Raising a lower bound with batches of operators: one C=C bond and one lone pair of the molecule C=CNO with its C1–C2 bond stretched to 1.75 Å

The molecule C₂H₅NO (SMILES C=CNO, with its heavy atoms numbered from the left), with its C1–C2 bond stretched from 1.33 to 1.75 Å. We keep 6 electrons in 5 localized RHF/6-31G orbitals, and freeze the other 26. Filled in the mean field: 1 = σ(C1–C2), 2 = sp(N), 3 = π(C1–C2). Empty: 4 = π*(C1–C2), 5 = σ*(C1–C2).

Let a_p and b_p remove an up and a down electron from orbital p, and E_pq = a_p†a_q + b_p†b_q. Then H = Σ h_pq E_pq + ½ Σ (pq|rs) (E_pq E_rs − δ_qr E_ps) is defined by these rounded integrals, with h_pq = h_qp and (pq|rs) = (qp|rs) = (rs|pq). Any others are set to zero. That can drop small repulsion integrals, apart from their mean field, which we add to h. With that and the rounding, this H is only a model of the active space. Energies are in millihartree.
h11 = −2602, h22 = −2218, h33 = −1989, h44 = −1963, h55 = −1961, h12 = 20, h13 = 12, h14 = −2, h15 = 82, h23 = 97, h24 = −22, h25 = −13, h34 = 122, h35 = −2, h45 = 2
(11|11) = 612, (11|22) = 265, (11|33) = 434, (11|44) = 447, (11|55) = 580, (22|22) = 694, (22|33) = 235, (22|44) = 317, (22|55) = 258, (33|33) = 408, (33|44) = 401, (33|55) = 443, (44|44) = 453, (44|55) = 458, (55|55) = 603
(12|12) = 2, (13|13) = 45, (14|14) = 25, (15|15) = 154, (23|23) = 10, (24|24) = 48, (25|25) = 3, (34|34) = 132, (35|35) = 23, (45|45) = 32
(11|12) = −2, (11|15) = −27, (11|23) = −10, (11|24) = 46, (11|25) = 9, (11|34) = −20, (11|35) = 3, (22|12) = −4, (22|13) = −7, (22|14) = 3, (22|15) = −47, (22|23) = −6, (22|24) = −118, (22|25) = −12, (22|34) = −64, (22|45) = 3, (33|13) = 3, (33|15) = 22, (33|23) = 3, (33|24) = 43, (33|25) = 6, (33|34) = 31, (44|12) = −2, (44|15) = −38, (44|23) = −14, (44|24) = 34, (44|25) = 4, (44|34) = −40, (55|15) = 13, (55|23) = −2, (55|24) = 50, (55|25) = 9, (55|34) = 13, (55|45) = −2
(12|13) = −2, (12|14) = 5, (12|15) = 4, (12|34) = 3, (12|35) = 5, (12|45) = −3, (13|14) = −11, (13|15) = 4, (13|24) = 3, (13|25) = 8, (13|34) = 4, (13|35) = 5, (13|45) = 34, (14|25) = −2, (14|35) = 21, (14|45) = −11, (15|23) = 27, (15|34) = 110, (15|45) = −4, (23|24) = −5, (23|34) = 32, (24|25) = 5, (24|34) = 2, (25|45) = 7, (34|45) = −3

E₀ is the lowest energy of this finite-basis H for N↑ = 3 up and N↓ = 3 down electrons. Write u_p = a_p†a_p and d_p = b_p†b_p for the occupations. ⟨H⟩ is linear in the moments, the expectation values of normal-ordered products, which make up the reduced density matrices (RDMs). As H is real, we can take the state to be real, so that a product and its adjoint have the same moment. We also average every state over exchanging up and down, so that ⟨d1⟩ = ⟨u1⟩ and so on. Minimizing ⟨H⟩ over all values of the moments that meet a chosen set of necessary conditions is a semidefinite program, and gives a lower bound (the variational 2-RDM method, or bootstrap).

The N-representability conditions that we impose are:
- Sum rules: ⟨(N↑ − 3)X⟩ = ⟨(N↓ − 3)X⟩ = 0, where X is 1, a_p†a_q or b_p†b_q.
- Box bounds: a product of occupations has a moment between 0 and 1, and any other moment is within ±0.5.
- ⟨A†A⟩ ≥ 0 for each single operator A that is a product of one or two creators or annihilators.
- The square O†O has ⟨O†O⟩ ≥ 0 for every real combination O of the operators in a chosen basis, so that their moment matrix ⟨A†B⟩ is positive semidefinite. It has a block for each way of changing N↑ and N↓, up to exchanging them: a†a (with b†b and 1), a†b, aa, ba, a†a†, a†b†, a and a†. Complete blocks give the P (pair), Q (hole pair) and G (particle–hole) conditions.

This H is small enough to diagonalize, so we do that first. To make a trial state, we take the main kets of the exact lowest state, and optimize and round their amplitudes. This trial state, which we don't normalize, gives an upper bound. In its kets, pq creates the singlet pair a_p†b_q† + a_q†b_p†, and pp creates a_p†b_p†.
ψ = 100|11 22 33⟩ − 26|11 22 44⟩ − 10|22 33 55⟩ − 8|11 22 34⟩ + 5|13 22 45⟩ + 5|22 44 55⟩ − 4|15 22 34⟩ + 3|11 23 44⟩ − 3|11 33 44⟩ + 3|15 22 33⟩ − 2|11 22 55⟩ − 2|11 24 33⟩ − 2|15 22 44⟩ − 2|22 33 44⟩ + |22 34 55⟩
Its energy is U ≈ −8363.286, and its correlation energy, counted from its first ket, is 81. The orbitals hold 1.95, 2.00, 1.84, 0.17 and 0.05 electrons, each rounded separately. By the gap we mean U minus the lower bound, and by a gain or loss a rise or fall of the lower bound. We also solve with complete blocks beforehand, and use that bound and E₀ to judge our progress and decide when to stop.

We start from the 86 operators that come nearest to annihilating ψ, and add 12 by a quick search that, after each solve, takes the candidate with the highest estimated gain per operator. That gives this basis:
Block a†a: all but the constant, u1, u2, a3†a2, u3, a3†a4, a4†a1, a4†a2, a5†a1, a5†a2, a5†a3, a5†a4, d1, d2, b3†b1, b3†b2, d3, b4†b1, b5†b1, b5†b2, b5†b3 and b5†b4
Block a†b: all but a3†b1, a3†b2, a3†b4, a4†b1, a4†b2, a4†b3, a5†b1, a5†b2, a5†b3 and a5†b4
Block aa: all but a2a1, a4a1, a3a2 and a4a2
Block ba: all but b2a1, b4a1, b1a2, b2a2, b3a2, b4a2, b1a3, b2a3, b3a3, b1a4 and b2a4
Block a†a†: all but a3†a5† and a4†a5†
Block a†b†: all but a4†b5†, a5†b3† and a5†b4†
Block a: a4, a5
Block a†: a1†, a2†
The bound is then −8433.2.

For a large molecule, one solve for each operator is too slow, so here we add batches of up to 4. A candidate is an operator or small group that would give its block a negative eigenvalue at the minimizer, and its square is that of the lowest eigenvector. In each round we shortlist up to 80 candidates, by cheap estimates that use ψ. Choices are made before rounding, and ties or very near ties are broken arbitrarily. Gains, losses and computed bounds follow from the rounded gaps, so a very small gain or loss shows as zero. Moments, matrix entries, weights and other diagnostics are each rounded from unrounded values, so they can disagree in the last digits, or show as zero when small. Numbers are computed in floating point unless they are called proved. Proved bounds are rounded outwards, and the windows between them come from the printed numbers, as do percentages. By the minimizer we mean the optimal moments, taken near their analytic centre if they aren't unique.

If a square averages to −v at the minimizer, forcing it up to zero should raise the bound by about kv²/2, where k is its stiffness. A new operator often gains more than that, since it allows other squares too. One extra solve gives the stiffness of every square: 1/k = gᵀ(∇²Φ)⁻¹g, where g is the gradient of that average with respect to the independent moments, and Φ = −μ Σ log det is the interior-point solver's barrier, summed over the blocks and scalar inequalities, at the central path's point with μ = gap/200.

Candidates can overlap, if they push the minimizer the same way. With C_ij = g_iᵀ(∇²Φ)⁻¹g_j, the overlap of two is C_ij/√(C_ii C_jj), and a batch's joint estimate is the maximum of w·v − wᵀCw/2 over weights w ≥ 0. We fill batches in several ways: by violation per operator, by estimate per operator, by whatever adds most to the joint estimate per operator, and by estimate within each of the two most promising blocks, if that gives a full batch that is new. We then solve again for each batch and keep the best. The gains of single candidates and pairs are shown only for comparison, and the pairs are mostly those with the lowest and highest overlaps.

The dual solution is a certificate: it writes ⟨H⟩ as the bound plus nonnegative terms, such as weighted squares. A term's slack is its value in ψ, so the slacks add up to the gap and show where the bound, or ψ, falls short. In a tight certificate, an operator's square can therefore have a large weight only if the operator nearly annihilates ψ. A certificate's split into squares isn't unique, so squares that we quote in different places can come from different splits.

Round 1. The gap is 69.9.
The candidates in any of the batches:
add | lowest eigenvector of the enlarged matrix | eigenvalue −v | eigenvector's square in ψ | k | kv²/2 | gain
a4†a1 | 0.8 b2†b5 − 0.4 a4†a1 − 0.3 b3†b5 + 0.1 a3†a1 + … | −0.26 | 0.15 | 350 | 12 | 5.9
a5†a1 | 0.7 b1†b5 + 0.5 b3†b4 + 0.3 a5†a1 + 0.3 a4†a3 + … | −0.075 | 0.035 | 2400 | 6.8 | 26.9
b4†b1 | 0.8 a2†a5 − 0.4 b4†b1 − 0.3 a3†a5 + 0.09 b2†b5 + … | −0.26 | 0.16 | 350 | 12 | 5.9
b5†b1 | 0.8 a1†a5 + 0.2 b2†b4 + 0.2 b5†b1 − 0.2 a2†a4 + … | −0.049 | 0.031 | 2000 | 2.4 | 23.6
b5†b2 | 0.9 a1†a4 − 0.4 b5†b2 + 0.1 b1†b4 − 0.07 a2†a4 + … | −0.19 | 0.17 | 340 | 6.1 | 3.2
a5†b1 | 0.8 a2†b4 + 0.4 a5†b1 − 0.3 a1†b5 + 0.03 a1†b1 + … | −0.25 | 0.15 | 380 | 12 | 5.6
b2a1 | 0.9 b5a4 − 0.4 b2a1 + 0.2 b3a1 + 0.1 b4a5 + … | −0.20 | 0.18 | 380 | 7.6 | 4.1
b1a2 | 0.9 b4a5 − 0.4 b1a2 + 0.2 b3a1 + 0.1 b5a4 + … | −0.20 | 0.17 | 380 | 7.6 | 4.1
b1a3 | 0.7 b5a4 + 0.7 b4a5 + 0.3 b3a1 + 0.3 b1a3 + … | −0.073 | 0.062 | 10000 | 27 | 9.1
b3a3 | 0.8 b4a4 + 0.3 b3a3 + 0.3 b4a3 + 0.3 b3a4 + … | −0.081 | 0.0091 | 2100 | 6.9 | 11.3
a4†b5† | 0.8 a1†b2† − 0.4 a4†b5† − 0.3 a1†b3† − 0.3 a3†b1† + … | −0.29 | 0.15 | 360 | 15 | 18.5
a5†b4† | 0.8 a2†b1† − 0.4 a5†b4† − 0.3 a3†b1† − 0.3 a1†b3† + … | −0.28 | 0.15 | 360 | 14 | 18.9
Some pairs of them:
one | other | overlap | gain from both
a4†a1 | b4†b1 | 1.00 | 6.6
a4†a1 | b1a3 | 0.05 | 14.1
b5†b1 | b1a3 | −0.17 | 32.0
a4†b5† | a5†b4† | 1.00 | 24.4
The batches:
filled by | candidates | sum of estimates | joint estimate | gain
most violated | a4†b5†; a5†b4†; a4†a1; b4†b1 | 53 | 15 | 25.3
highest estimates | b1a3; a4†b5†; a5†b4†; a4†a1 | 68 | 38 | 25.2
best joint estimate | b1a3; a5†b1; b5†b1; b3a3 | 48.3 | 49 | 45.0
block ba only | b1a3; b1a2; b2a1; b3a3 | 49.1 | 41 | 23.0
block a†a only | a4†a1; b4†b1; a5†a1; b5†b2 | 36.9 | 18 | 39.5
We keep b5†b1, a5†b1, b1a3 and b3a3. To see why a1†a5 and b5†b1 go together, note that a1†a5|22 33 55⟩ = b5†b1|11 22 33⟩. These kets have amplitudes −10 and 100 in ψ, so they cancel in a1†a5 + 0.1 b5†b1. Its square averages to 0.010 in ψ, against 0.021 for a1†a5 alone. The new certificate has b5†b1 in the square of a1†a5 + 0.3 b1†b5 + 0.29 b3†b4 + 0.15 b5†b1 + …, with weight 745, and its cross terms with b5†b1 supply 222 of the coefficient 308 of ⟨a1†b1†b5a5⟩ in ⟨H⟩.

Round 2. The gap is 24.94.
Slack in each block or other part of the certificate, leaving out any that rounds to zero: a†a 11.5, a†b 1.7, ba 3.4, a†a† 1.8, a†b† 6.5.
Terms with most slack, taking at most one from each block: the square of a1†a5 + 0.41 b1†b5 + 0.41 b3†b4 + 0.2 a4†a3 + … with weight 631 has 8; the square of a4†b3† + 0.98 a3†b4† + 0.25 a3†b3† + 0.23 a5†b1† + … with weight 106 has 2.8; the square of b5a4 + b4a5 + 0.25 b3a1 + 0.25 b1a3 + … with weight 84 has 2.2.
The candidates in any of the batches:
add | eigenvector | −v | in ψ | k | kv²/2 | gain
u3 | 0.7 b3†b4 + 0.5 b1†b5 + 0.2 a4†a3 + 0.08 u3 + … | −0.0044 | 0.015 | 22000 | 0.21 | 0.53
a3†a4 | 0.7 a3†a4 + 0.6 a1†a5 + 0.2 b4†b3 + 0.2 b5†b1 + … | −0.034 | 0.0067 | 15000 | 8.7 | 6.43
a5†a1 | 0.7 b3†b4 + 0.6 b1†b5 + 0.2 a4†a3 + 0.2 a5†a1 + … | −0.034 | 0.0071 | 17000 | 10 | 9.18
a5†a4 | 0.5 b2†b5 + 0.4 a5†a4 + 0.4 b1†b3 + 0.3 a1†a3 + … | −0.013 | 0.010 | 2700 | 0.23 | 0.56
b3†b2 | 0.8 a1†a5 − 0.3 a2†a3 + 0.2 b3†b2 − 0.2 a3†a5 + … | −0.0024 | 0.0087 | 32000 | 0.09 | 0.47
a3†b4 | 0.6 a5†b5 + 0.6 a4†b4 + 0.4 a3†b4 − 0.3 a3†b3 + … | −0.0053 | 0.0039 | 5600 | 0.08 | 0.28
a4†b5† | 0.6 a3†b1† + 0.5 a2†b3† + 0.4 a1†b3† + 0.2 a4†b5† + … | −0.028 | 0.016 | 1400 | 0.55 | 2.12
a4†b5†, a5†b4† | 0.6 a3†b1† + 0.6 a1†b3† + 0.3 a3†b2† + 0.3 a2†b2† + … | −0.050 | 0.016 | 1100 | 1.4 | 3.74
a5†b4† | 0.6 a1†b3† + 0.5 a3†b2† + 0.4 a3†b1† + 0.2 a5†b4† + … | −0.030 | 0.015 | 1600 | 0.72 | 2.23
Some pairs of them:
one | other | overlap | gain from both
a3†a4 | a5†a1 | 0.97 | 9.98
a5†a4 | a3†b4 | −0.22 | 1.01
a5†a4 | a4†b5† | 0.10 | 2.56
a4†b5† | a5†b4† | 0.99 | 3.74
The batches:
filled by | candidates | sum of estimates | joint estimate | gain
most violated | a3†a4; a5†a1; a5†b4†; a4†b5† | 19.97 | 10 | 13.09
highest estimates | a5†a1; a3†a4; a4†b5†, a5†b4† | 20.1 | 10 | 13.09
best joint estimate | a5†a1; b3†b2; a3†b4; a5†a4 | 10.40 | 11 | 11.36
block a†a only | a5†a1; a3†a4; a5†a4; u3 | 19.14 | 10 | 13.14
We keep u3, a3†a4, a5†a1 and a5†a4. Note that b1†b5|22 33 55⟩ = a5†a1|11 22 33⟩. These kets have amplitudes −10 and 100 in ψ, so they cancel in b1†b5 + 0.1 a5†a1. Its square averages to 0.010 in ψ, against 0.021 for b1†b5 alone.

Round 3. The gap is 11.80.
Slack by part: a†a 5.4, a†b 0.7, ba 2.2, a†a† 1.0, a†b† 2.5.
Terms with most slack: the square of a1†a3 + 0.91 a4†a5 + 0.74 b1†b3 + 0.7 a5†a4 + … with weight 73 has 2.1; the square of b5a4 + b4a5 + 0.21 b3a1 + 0.21 b1a3 + … with weight 100 has 1.3; the square of a2†b5† − 0.94 a1†b4† − 0.93 a2†b1† + 0.63 a1†b3† + … with weight 62 has 0.9.
The off-diagonal moments that lower the minimizer's energy most, relative to ψ, are ⟨a1†b1†b5a5⟩ = −0.124 (−0.102 in ψ; coefficient 308 in ⟨H⟩, counting every term with this moment), ⟨a1†b3†b5a4⟩ = −0.10 (−0.05 in ψ; coefficient 84 in ⟨H⟩), ⟨a3†b3†b4a4⟩ = −0.250 (−0.237 in ψ; coefficient 264 in ⟨H⟩) and ⟨a3†a4⟩ = −0.061 (−0.054 in ψ; coefficient 488 in ⟨H⟩).
The candidates in any of the batches:
add | eigenvector | −v | in ψ | k | kv²/2 | gain
u1 | 0.5 b1†b5 + 0.4 u3 − 0.4 u1 − 0.4 u5 + … | −0.0064 | 0.0043 | 31000 | 0.63 | 0.93
b3†b1, b4†b1 | 0.6 b4†b5 − 0.5 a3†a5 + 0.4 a4†a5 + 0.3 a3†a1 + … | −0.014 | 0.0038 | 19000 | 1.9 | 2.81
b5†b4 | 0.6 b1†b3 + 0.6 a1†a3 + 0.4 a5†a4 + 0.4 b5†b4 + … | −0.010 | 0.0057 | 26000 | 1.3 | 1.25
a3†b1 | 0.5 a2†b5 + 0.5 a2†b1 − 0.5 a4†b5 − 0.2 a3†b1 + … | −0.00093 | 0.0026 | 30000 | 0.01 | 0.03
a3†b4 | 0.4 a5†b5 + 0.4 a4†b4 + 0.4 a3†b4 − 0.4 a3†b3 + … | −0.0092 | 0.0038 | 12000 | 0.51 | 0.69
a4†b2 | 0.6 a2†b4 + 0.6 a2†b5 − 0.4 a1†b5 − 0.06 a4†b2 + … | −0.0024 | 0.0022 | 44000 | 0.13 | 0.22
a4†b3 | 0.7 a1†b5 − 0.4 a4†b4 + 0.3 a3†b3 − 0.2 a4†b3 + … | −0.013 | 0.0051 | 6500 | 0.55 | 0.87
a4†b5† | 0.5 a1†b3† + 0.4 a2†b2† + 0.4 a3†b1† + 0.1 a4†b5† + … | −0.011 | 0.0084 | 6900 | 0.42 | 0.90
a5†b4† | 0.6 a3†b1† + 0.4 a1†b3† + 0.4 a2†b2† + 0.1 a5†b4† + … | −0.012 | 0.0075 | 7500 | 0.54 | 1.06
Some pairs of them:
one | other | overlap | gain from both
b3†b1, b4†b1 | b5†b4 | 0.57 | 3.01
b3†b1, b4†b1 | a5†b4† | 0.09 | 3.61
b5†b4 | a3†b1 | −0.15 | 1.35
a4†b5† | a5†b4† | 0.96 | 2.47
The batches:
filled by | candidates | sum of estimates | joint estimate | gain
most violated | a4†b3; a5†b4†; a4†b5†; b5†b4 | 2.81 | 2.4 | 3.90
highest estimates | b5†b4; b3†b1, b4†b1; u1 | 3.83 | 2.4 | 3.69
best joint estimate | b5†b4; a5†b4†; a4†b3; u1 | 3.02 | 2.7 | 3.56
block a†b only | a3†b4; a4†b3; a4†b2; a3†b1 | 1.20 | 0.82 | 1.51
We keep b5†b4, a4†b3, a4†b5† and a5†b4†.

Round 4. The gap is 7.90.
Slack by part: a†a 4.2, a†b 0.7, ba 0.5, a†a† 0.7, a†b† 1.8.
Off the diagonal, the energy is lowered most by ⟨a1†b3†b4a5⟩ = −0.097 (−0.082 in ψ; coefficient 440 in ⟨H⟩), ⟨a3†a4⟩ = −0.065 (−0.054 in ψ; coefficient 488 in ⟨H⟩), ⟨a1†b1†b5a5⟩ = −0.115 (−0.102 in ψ; coefficient 308 in ⟨H⟩) and ⟨d3a3†a4⟩ = −0.090 (−0.075 in ψ; coefficient 124 in ⟨H⟩).
The candidates in any of the batches:
add | eigenvector | −v | in ψ | k | kv²/2 | gain
a4†a1 | 0.8 a4†a5 − 0.4 b3†b5 + 0.3 a3†a1 − 0.09 a4†a1 + … | −0.0038 | 0.0064 | 35000 | 0.25 | 0.45
a5†a3 | 0.7 a1†a3 + 0.4 b1†b4 + 0.4 a5†a4 + 0.09 a5†a3 + … | −0.0054 | 0.0039 | 53000 | 0.77 | 0.82
d1 | 0.5 d1 − 0.5 u3 + 0.3 d5 + 0.3 u5 + … | −0.0063 | 0.0022 | 28000 | 0.56 | 0.72
b4†b1 | 0.6 a3†a5 − 0.4 a4†a5 − 0.4 b2†b1 + 0.07 b4†b1 + … | −0.0028 | 0.0037 | 61000 | 0.24 | 0.47
b5†b3 | 0.7 b1†b3 + 0.4 a1†a4 + 0.4 b5†b4 + 0.09 b5†b3 + … | −0.0054 | 0.0038 | 53000 | 0.77 | 0.85
a3†b1 | 0.8 a4†b5 − 0.4 a2†b5 − 0.3 a3†b5 + 0.2 a3†b1 + … | −0.0016 | 0.0060 | 29000 | 0.04 | 0.04
a3†b4 | 0.7 a3†b4 + 0.6 a1†b5 + 0.2 a5†b5 − 0.2 a4†b3 + … | −0.010 | 0.0015 | 8400 | 0.42 | 0.51
a4†b2 | 0.5 a1†b1 + 0.5 a2†b4 + 0.4 a3†b3 − 0.03 a4†b2 + … | −0.00020 | 0.0020 | 110000 | <0.01 | 0.01
a5†b4 | 0.8 a1†b3 − 0.5 a4†b5 + 0.3 a1†b4 + 0.2 a5†b4 + … | −0.00070 | 0.0076 | 29000 | 0.01 | 0.01
Some pairs of them:
one | other | overlap | gain from both
a5†a3 | b5†b3 | 1.00 | 0.89
b5†b3 | a3†b4 | −0.19 | 1.65
b5†b3 | a5†b4 | 0.17 | 0.85
a3†b1 | a5†b4 | 0.64 | 0.04
The batches:
filled by | candidates | sum of estimates | joint estimate | gain
most violated | a3†b4; d1; b5†b3; a5†a3 | 2.52 | 2.0 | 2.70
highest estimates | b5†b3; a5†a3; d1; a3†b4 | 2.52 | 2.0 | 2.70
best joint estimate | b5†b3; a3†b4; d1; b4†b1 | 1.99 | 2.0 | 2.82
block a†a only | b5†b3; a5†a3; d1; a4†a1 | 2.35 | 1.3 | 2.03
block a†b only | a3†b4; a3†b1; a5†b4; a4†b2 | 0.47 | 0.40 | 0.57
We keep d1, b4†b1, b5†b3 and a3†b4. Note that u3|11 22 33⟩ = d1|11 22 33⟩. So this ket of ψ is annihilated by u3 − d1. Its square averages to 0.080 in ψ, against 0.92 for u3 alone. The new certificate has d1 in the square of d1 + 0.95 d5 − 0.95 u3 − 0.88 u4 + …, with weight 61.

Round 5. The gap is 5.08.
Terms with most slack: the square of a1†a5 + 0.83 a3†a4 + 0.83 b3†b4 + 0.72 b1†b5 + … with weight 172 has 1.2; the square of a3†a4† + 0.7 a1†a5† − 0.12 a2†a4† + 0.11 a2†a3† + … with weight 213 has 0.29; the square of a1†b1 + 0.82 a3†b3 − 0.54 a3†b4 + 0.52 a2†b2 + … with weight 85 has 0.25.
Off the diagonal, the energy is lowered most by ⟨a1†b1†b5a5⟩ = −0.115 (−0.102 in ψ; coefficient 308 in ⟨H⟩), ⟨a1†b3†b4a5⟩ = −0.090 (−0.082 in ψ; coefficient 440 in ⟨H⟩), ⟨a3†b3†b4a4⟩ = −0.247 (−0.237 in ψ; coefficient 264 in ⟨H⟩) and ⟨a3†a4⟩ = −0.057 (−0.054 in ψ; coefficient 488 in ⟨H⟩).
The candidates in any of the batches:
add | eigenvector | −v | in ψ | k | kv²/2 | gain
u2 | 0.6 d1 + 0.5 d5 − 0.3 u3 − 0.3 u2 + … | −0.00060 | 0.0011 | 320000 | 0.06 | 0.14
a3†a2 | 0.6 b1†b5 + 0.4 a1†a5 − 0.4 b2†b3 + 0.1 a3†a2 + … | −0.00090 | 0.0013 | 200000 | 0.08 | 0.19
a4†a1 | 0.5 b2†b5 + 0.5 a4†a5 − 0.4 a2†a5 − 0.04 a4†a1 + … | −0.00077 | 0.0027 | 87000 | 0.03 | 0.09
a5†a3 | 0.6 a1†a3 + 0.6 b1†b3 + 0.3 a5†a4 + 0.05 a5†a3 + … | −0.0012 | 0.0021 | 340000 | 0.24 | 0.24
b3†b1 | 0.6 b4†b5 + 0.5 a4†a5 + 0.3 b3†b1 + 0.3 a3†a1 + … | −0.0024 | 0.0015 | 50000 | 0.14 | 0.25
b4a1 | 0.7 b4a5 + 0.6 b5a4 + 0.3 b3a5 − 0.1 b4a1 + … | −0.00049 | 0.0016 | 12000 | <0.01 | 0.01
b2a2, b3a2, b2a3 | 0.7 b5a5 + 0.7 b4a4 + 0.2 b3a3 + 0.1 b1a1 + … | −0.0010 | 0.00077 | 62000 | 0.03 | 0.05
Some pairs of them:
one | other | overlap | gain from both
u2 | a3†a2 | 0.27 | 0.24
u2 | b2a2, b3a2, b2a3 | −0.11 | 0.18
b3†b1 | b4a1 | 0.36 | 0.25
The batches:
filled by | candidates | sum of estimates | joint estimate | gain
most violated | b3†b1; a5†a3; a3†a2; a4†a1 | 0.49 | 0.41 | 0.64
highest estimates | a5†a3; b3†b1; a3†a2; u2 | 0.52 | 0.43 | 0.67
best joint estimate | a5†a3; b3†b1; a3†a2; u2 | 0.52 | 0.43 | 0.67
block ba only | b2a2, b3a2, b2a3; b4a1 | 0.03 | 0.03 | 0.06
We keep u2, a3†a2, a5†a3 and b3†b1. Note that d1|11 22 33⟩ = u2|11 22 33⟩. So this ket of ψ is annihilated by d1 − u2. Its square averages to 0.026 in ψ, against 1.0 for d1 alone. The new certificate has u2 in the square of b1†b5 + 0.58 d5 + 0.48 d1 − 0.24 u2 + …, with weight 186.

With 20 operators added, the bound is −8367.70 and the gap is 4.41. We stop here, because little is left to gain in this way.

To judge what completing one block would gain, we can add up kv²/2 over the negative eigenvectors that it would have at the last minimizer:
block | lowest eigenvalue | Σ kv²/2 | gain
a†a | −0.00032 | 0.04 | 0.13
a†b | −0.0011 | 0.03 | 0.07
aa | 0.0004 | 0 | 0.00
ba | −0.0010 | 0.02 | 0.05
a†a† | −0.000084 | <0.01 | 0.01
a†b† | −0.000087 | <0.01 | 0.00
Completing every block, which gives all of P, Q and G, would leave a gap of 4.18. Adding the T1 and T2 conditions as well, ⟨O†O + OO†⟩ ≥ 0 for every cubic O, would leave 0.766.

The sum-of-squares certificate for the conditions that we chose, rounded to rational numbers and verified in exact arithmetic, proves E₀ ≥ −8367.70. These are some of its main squares:
weight | operator | slack
490 | b1†b5 + 0.5 a1†a5 − 0.32 b2†b4 + 0.28 b3†b4 + … | 0.66
196 | a1†a5 + 0.43 a3†a4 + 0.34 a2†a3 + 0.26 a2†a4 + … | 0.34
111 | a1†b5 + 0.54 a3†b4 − 0.33 a2†b4 − 0.28 a2†b2 + … | 0.04
109 | a1†b1† + 0.4 a3†b3† − 0.15 a2†b5† + 0.13 a4†b4† + … | 0.09
81 | b3†b4 + 0.97 a3†a4 − 0.73 b2†b4 − 0.54 b2†b5 + … | 0.75
78 | b1†b3 + 0.97 a1†a3 + 0.54 b5†b4 + 0.53 a5†a4 + … | 0.35
Since b1†b5 puts an electron into the nearly full σ(C1–C2), it nearly annihilates ψ, and its square averages to only 0.021 there.

With the trial state, we have proved −8367.70 ≤ E₀ ≤ −8363.28, a window of 4.42, or 5.5% of ψ's correlation energy. Our earlier diagonalization gave E₀ ≈ −8363.85, so the lower bound is off by 3.85 and the upper by 0.57.